Ground state of a quantum graph with three independent loops and four Dirichlet ends

The wires are AB, BC, BG, DE, EF, BO, CO, EO, FO of length 1; AD, AG, CF, DG of length 3. On each, the Hamiltonian is −d²/dx². At an end marked O, ψ = 0. At the vertices A to G, ψ is continuous and its outgoing slopes add up to zero. Bound the lowest level λ₁.

Bounds are rounded outwards (lower ones down, upper ones up), and the tabulated energies are rounded up. Gaps come from the printed bounds.

The total length is 21, and every point has two routes to O that share no wire, so rearrangement onto an interval gives λ₁ ≥ π²/441 ≥ 0.0223.

The torsion function w solves −w″ = 1. Its vertex values, named after the vertices, obey Σ(own − neighbour's)/ℓ = Σℓ/2, summed over a vertex's wires, of lengths ℓ:

10A − 6B − 2D − 2G = 21
−A + 4B − C − G = 2
−6B + 14C − 2F = 15
−2A + 10D − 6E − 2G = 21
−2D + 6E − 2F = 3
−2C − 6E + 14F = 15
−2A − 6B − 2D + 10G = 21

So (A, B, C, D, E, F, G) = (1054, 701, 476, 958, 509, 404, 1054)/110.

wire | ℓ | w, with x from the first end | maximum | ∫w | ∫w²
AB | 1 | 527/55 − 149x/55 − x²/2 | 9.582 at A | 266/33 | 65.8
AD | 3 | 527/55 + 133x/110 − x²/2 | 10.31 at x = 133/110 | 29.69 | 294.3
AG | 3 | 527/55 + 3x/2 − x²/2 | 10.707 at x = 3/2 | 31.00 | 320.6
BC | 1 | 701/110 − 17x/11 − x²/2 | 6.373 at B | 163/30 | 29.9
BG | 1 | 701/110 + 204x/55 − x²/2 | 9.582 at G | 266/33 | 65.8
CF | 3 | 238/55 + 141x/110 − x²/2 | 5.149 at x = 141/110 | 57/4 | 68.1
DE | 1 | 479/55 − 197x/55 − x²/2 | 8.709 at D | 6.75 | 47.0
DG | 3 | 479/55 + 197x/110 − x²/2 | 10.31 at x = 197/110 | 29.69 | 294.3
EF | 1 | 509/110 − 5x/11 − x²/2 | 4.627 at E | 127/30 | 18.0
BO | 1 | 701/110 − 323x/55 − x²/2 | 6.373 at B | 3.27 | 14.1
CO | 1 | 238/55 − 421x/110 − x²/2 | 4.327 at C | 2.25 | 6.6
EO | 1 | 509/110 − 227x/55 − x²/2 | 4.627 at E | 2.40 | 7.5
FO | 1 | 202/55 − 349x/110 − x²/2 | 3.673 at F | 1.92 | 4.8

For a positive function, the least value of −w″/w is a lower bound (Barta), so λ₁ ≥ 1/max w ≥ 0.09339. As a trial state, w gives λ₁ ≤ ∫w/∫w² ≈ 147.0/1237, at most 0.1189.

A bound on λ₂ comes from the trace of the Green function. Between vertices it is the inverse R of the conductance matrix, and 330R has the lower triangle

A: 362
B: 158 182
C: 73 82 182
D: 149 86 46 338
E: 62 38 28 134 182
F: 37 28 38 64 82 182
G: 197 158 73 149 62 37 362

Setting ψ = 0 at all vertices lowers no level, and reduces Σ1/λₙ by T = Σℓ(Rᵤᵤ + Rᵤᵥ + Rᵥᵥ)/3 = (702 + 2547 + 2763 + 446 + 702 + 1206 + 654 + 2547 + 446 + 182 + 182 + 182 + 182)/990 = 4247/330. It leaves the lowest levels π²/9 and π²/9. So 1/λ₁ ≤ T + 9/π², or λ₁ ≥ 0.07256, and 1/λ₂ ≤ T + 18/π² − 1/0.1189, or λ₂ ≥ 0.159.

With more digits, the energy of w is 146.991/1236.82 ≈ 0.118846, and its variance is 21/1236.82 − 0.118846² ≈ 0.002855. Temple's bound is 0.118846 − 0.002855/(0.159 − 0.118846), so λ₁ ≥ 0.0477, no better than Barta's 0.09339. Each further step solves −v″ = w and replaces w by v. The table gives its energy and variance, and Temple's bound both with λ₂ ≥ 0.159 and with λ₂ ≥ 0.493, which an exact count of levels proves.

step | upper | variance | lower, with 0.159 | with 0.493 | smaller gap/upper | time so far
1 | 0.1189 | 0.002855 | 0.0477 | 0.1112 | 6.5% | <1 ms
2 | 0.1152866 | 7.06×10⁻⁵ | 0.11367 | 0.11509 | 0.17% | 2 ms
3 | 0.11511856 | 3.584×10⁻⁶ | 0.1150368 | 0.1151090 | 0.0083% | 3 ms
4 | 0.115109806 | 1.88×10⁻⁷ | 0.11510552 | 0.11510930 | 0.00044% | 5 ms